A ladder of bounds on the lowest ¹Σ⁺, ³Σ⁺ and ³Π levels of OC¹²⁺ at R = 0.5 bohr

Two electrons move in the continuum around fixed nuclei: O and C are a distance R apart, where R = 0.5. In atomic units Ĥ = h₁ + h₂ + 1/r₁₂, with h = −∇²/2 − 8/r_O − 6/r_C. Energies omit the nuclear repulsion, 48/0.5 = 96. The point group is C∞v, of whose rotations about the z axis only multiples of 45° are used to sort the states. In each of the sectors ¹Σ⁺ (totally symmetric), ³Σ⁺ and ³Π (transforming like x), the levels are E₀ ≤ E₁ ≤ …, with each multiplet counted once. Enclose E₀.

Bounds are rounded outwards (lower ones and ρ down, upper ones up). Percentage gaps come from the printed numbers.

The simplest bound unites the centres. With the hydrogen-like g_A = −∇²/2 − 14/r_A, h = (4/7)g_O + (3/7)g_C, so dropping the repulsion and filling each g's shells gives at least −196 for singlets (1s²) and −122.5 for triplets (1s 2s). The states of h below −8.5 are counted by the eigenvalues above 1 of its Birman–Schwinger kernel. Expanding that in 1300 Sturmians, with a bound on the rest, shows that eigenvalue number 14 is at most 0.955, so there are only 13: 5×σ + 3×π + δ. Gaussian orbitals |i⟩ approximate those, and 3×σ + 2×π more allow for correlation. Bounds on their residuals prove h ≥ Σ eᵢ|i⟩⟨i| − 8.5(1 − P), where P projects on all 20. These are the main ones used below, with their radius about the centre of charge, their mean inverse distance from each kind of centre (which shows where they sit) and their e:

orbital | √⟨r²⟩ | ⟨1/r_O⟩ | ⟨1/r_C⟩ | e
1σ | 0.287 | 7.55 | 2.38 | −44.639
2σ | 0.374 | 2.82 | 6.02 | −32.195
1π | 0.535 | 2.30 | 2.00 | −18.172
3σ | 0.741 | 2.16 | 1.42 | −15.231
4σ | 0.63 | 2.21 | 2.29 | −13.277
5σ | 0.91 | 1.40 | 1.82 | −11.985
2π | 0.78 | 1.60 | 1.65 | −11.273
3π | 1.2 | 1.18 | 1.08 | −8.932

¹Σ⁺ has 8·9/2 (σ⊗σ) + 5·6/2 (π⊗π) + 1·2/2 (δ⊗δ) = 52 configurations. ³Σ⁺ has 8·7/2 (σ⊗σ) + 5·4/2 (π⊗π) = 38 configurations. ³Π has 8·5 (σ⊗π) + 5·1 (π⊗δ) = 45 configurations. Without repulsion a configuration has its bare energy, the sum of its e. A state with an electron outside P is only known to lie above −44.639 − 8.5 = −53.139, a ceiling on every bound from these orbitals. Bazley's projection restores part of the repulsion: by Cauchy–Schwarz, 1/r₁₂ is at least the operator that is (Q r₁₂ Q)⁻¹ on a set Q of configurations and 0 elsewhere, so that replacement lowers every level.

Alone in Q, a configuration is lifted by 1/⟨r₁₂⟩, which is less than its true ⟨1/r₁₂⟩, while the others stay at their bare energies. The lowest few are:

sector | configuration | bare | ⟨r₁₂⟩ | bare + 1/⟨r₁₂⟩ | ⟨1/r₁₂⟩
¹Σ⁺ | (1σ)² | −44.639 − 44.639 = −89.278 | 0.2972 | −85.91 | 4.67
¹Σ⁺ | 1σ 2σ | −44.639 − 32.195 = −76.834 | 0.4570 | −74.65 | 3.03
¹Σ⁺ | (2σ)² | −32.195 − 32.195 = −64.390 | 0.3858 | −61.80 | 3.71
¹Σ⁺ | 1σ 3σ | −44.639 − 15.231 = −59.870 | 0.6753 | −58.39 | 2.06
³Σ⁺ | 1σ 2σ | −44.639 − 32.195 = −76.834 | 0.5471 | −75.01 | 2.04
³Σ⁺ | 1σ 3σ | −44.639 − 15.231 = −59.870 | 0.6918 | −58.42 | 1.71
³Σ⁺ | 1σ 4σ | −44.639 − 13.277 = −57.916 | 0.6496 | −56.38 | 1.88
³Σ⁺ | 1σ 5σ | −44.639 − 11.985 = −56.624 | 0.9391 | −55.56 | 1.26
³Π | 1σ 1π | −44.639 − 18.172 = −62.811 | 0.5761 | −61.08 | 2.05
³Π | 1σ 2π | −44.639 − 11.273 = −55.912 | 0.7891 | −54.64 | 1.52
³Π | 1σ 3π | −44.639 − 8.932 = −53.571 | 1.121 | −52.68 | 1.11
³Π | 2σ 1π | −32.195 − 18.172 = −50.367 | 0.6274 | −48.77 | 1.86

With Q made of all configurations of the lowest orbitals (6.2 s in all), each sector's first two levels are bounded as follows:

orbitals | size of Q in ¹Σ⁺ | E₀ ≥ | E₁ ≥ | size of Q in ³Σ⁺ | E₀ ≥ | E₁ ≥ | size of Q in ³Π | E₀ ≥ | E₁ ≥
1 | 1 | −85.914 | −76.834 | 0 | −76.834 | −59.870 | 0 | −62.811 | −55.912
2 | 3 | −85.744 | −74.445 | 1 | −75.007 | −59.870 | 0 | −62.811 | −55.912
4 | 4 | −85.728 | −74.444 | 1 | −75.007 | −59.870 | 2 | −61.074 | −55.912
5 | 7 | −85.655 | −74.431 | 3 | −74.985 | −58.417 | 3 | −61.057 | −55.912
7 | 16 | −85.620 | −74.334 | 10 | −74.941 | −58.397 | 5 | −61.057 | −55.912
13 | 22 | −85.610 | −74.329 | 13 | −74.939 | −58.392 | 18 | −60.978 | −54.618
15 | 35 | −85.432 | −74.216 | 24 | −74.876 | −58.284 | 24 | −60.966 | −54.617
20 | 52 | −85.238 | −74.056 | 38 | −74.834 | −58.243 | 45 | −60.860 | −54.497

For a normalized ψ of K symmetrized correlated Gaussians, λ = ⟨Ĥ⟩ is an upper bound and r = (Ĥ − λ)ψ is the residual. If λ < ρ ≤ E₁, then (Ĥ − E₀)(Ĥ − ρ) ≥ 0, which gives Temple's E₀ ≥ λ − ‖r‖²/(ρ − λ). Even with half its kinetic energy, h is certified to stay above −81. So with T the electrons' kinetic energy and any s > 0, Ĥ + c ≥ (T + s)/2 for c = 162 + s/2. Dividing the product by Ĥ + c discounts the residual's short wavelengths, and gives the weighted bound E₀ ≥ λ − μ(ρ + c)/(ρ − λ) for a certified μ ≥ 2⟨r|(T + s)⁻¹|r⟩. Both norms are rounded up far enough to cover the rounding of λ.

¹Σ⁺ has ρ = −74.06, s = 50 and c = 187:

K | λ | ‖r‖² | μ | Temple's bound | weighted bound | seconds
4 | −83.831 | 1360 | 1.51 | −223.1 | −101.285 | 0.05
8 | −84.607 | 903 | 0.420 | −170.3 | −89.105 | 0.1
16 | −84.769 | 453 | 0.105 | −127.1 | −85.877 | 0.2
32 | −84.810 | 229 | 0.0122 | −106.2 | −84.939 | 0.6
64 | −84.8152 | 74.5 | 0.00108 | −91.75 | −84.8266 | 1.5
128 | −84.815674 | 27.8 | 6.75×10⁻⁵ | −87.41 | −84.816383 | 5.3
256 | −84.8156957 | 15.9 | 8.83×10⁻⁶ | −86.30 | −84.8157885 | 23

In the last row ρ − λ = 10.7556957, so the weighted bound subtracts 8.83×10⁻⁶·112.94/10.7556957 ≤ 0.0000928.

³Σ⁺ has ρ = −58.25, s = 50 and c = 187:

K | λ | ‖r‖² | μ | Temple's bound | weighted bound | seconds
4 | −73.907 | 1260 | 1.55 | −154.4 | −86.653 | 0.09
8 | −74.557 | 823 | 0.442 | −125.1 | −78.047 | 0.2
16 | −74.744 | 529 | 0.113 | −106.9 | −75.627 | 0.4
32 | −74.790 | 228 | 0.0135 | −88.6 | −74.896 | 1.0
64 | −74.79583 | 69.9 | 0.00114 | −79.03 | −74.80471 | 2.6
128 | −74.796255 | 28.4 | 8.74×10⁻⁵ | −76.52 | −74.796936 | 7.7
256 | −74.7962840 | 15.3 | 1.16×10⁻⁵ | −75.721 | −74.7963743 | 21

In the last row ρ − λ = 16.5462840, so the weighted bound subtracts 1.16×10⁻⁵·128.75/16.5462840 ≤ 0.0000903.

³Π has ρ = −54.5, s = 50 and c = 187 (its Gaussians also reach ³Φ, which Bazley's bound puts above −53.139):

K | λ | ‖r‖² | μ | Temple's bound | weighted bound | seconds
4 | −60.042 | 780 | 0.913 | −200.8 | −81.871 | 0.09
8 | −60.611 | 524 | 0.318 | −146.4 | −67.506 | 0.2
16 | −60.765 | 240 | 0.0703 | −99.1 | −62.252 | 0.4
32 | −60.800 | 142 | 0.0119 | −83.4 | −61.051 | 1.1
64 | −60.8056 | 63.4 | 0.00215 | −70.9 | −60.8508 | 2.6
128 | −60.80635 | 24.3 | 0.000340 | −64.66 | −60.81350 | 7.4
256 | −60.80641 | 21.9 | 0.000223 | −64.28 | −60.81110 | 15

In the last row ρ − λ = 6.30641, so the weighted bound subtracts 0.000223·132.5/6.30641 ≤ 0.00469.

Here are the lower bounds together. In brackets is each one's gap to the best upper bound, relative to the ionization energy (the ion's ground energy, from a separate trial function, less this level's upper bound: −44.637 + 84.815 = 40.178 for ¹Σ⁺, −44.637 + 74.796 = 30.159 for ³Σ⁺, −44.637 + 60.806 = 16.169 for ³Π).

method | ¹Σ⁺ | ³Σ⁺ | ³Π
united centres | −196 (277%) | −122.5 (158%) | −122.5 (382%)
bare | −89.278 (11%) | −76.834 (6.8%) | −62.811 (12%)
Bazley, one configuration | −85.914 (2.7%) | −75.007 (0.70%) | −61.076 (1.7%)
Bazley, 20 orbitals | −85.238 (1.1%) | −74.834 (0.13%) | −60.860 (0.33%)
Temple | −86.30 (3.7%) | −75.721 (3.1%) | −64.28 (21%)
weighted | −84.8157885 (0.00023%) | −74.7963743 (0.00030%) | −60.81110 (0.029%)
E₀ ∈ | [−84.8157885, −84.8156957] | [−74.7963743, −74.7962840] | [−60.81110, −60.80641]

³Σ⁺ − ¹Σ⁺ is in [10.0193214, 10.0195045], and the first row whose bound on ³Σ⁺ proves that order is "bare". ³Π − ¹Σ⁺ is in [24.0045957, 24.0093785], and the first row whose bound on ³Π proves that order is "bare". Adding 96 for the centres puts ¹Σ⁺ above 11.184, at least 70.281 above separated ground-state O⁶⁺ + C⁶⁺ (at most −(8 − 5/16)² ≤ −59.097, by a screened 1s² trial function). Adding 96 for the centres puts ³Σ⁺ above 21.203, at least 71.203 above separated ground-state O⁷⁺ + C⁵⁺ (−32 − 18 = −50). The lowest triplet is ³Σ⁺, as the same methods give ³Π ≥ −60.81110, ³Δ ≥ −53.294 and at least −53.139 in every other sector. The last trial functions have these means, which are not bounds (Σ runs over the electrons, and equivalent centres are averaged):

state | kinetic energy | r₁₂ | 1/r₁₂ | Σ1/r_O | Σ1/r_C
¹Σ⁺ | 55.030 | 0.325 | 4.246 | 14.211 | 5.067
³Σ⁺ | 56.035 | 0.555 | 2.012 | 10.317 | 8.385
³Π | 40.955 | 0.602 | 1.957 | 9.687 | 4.370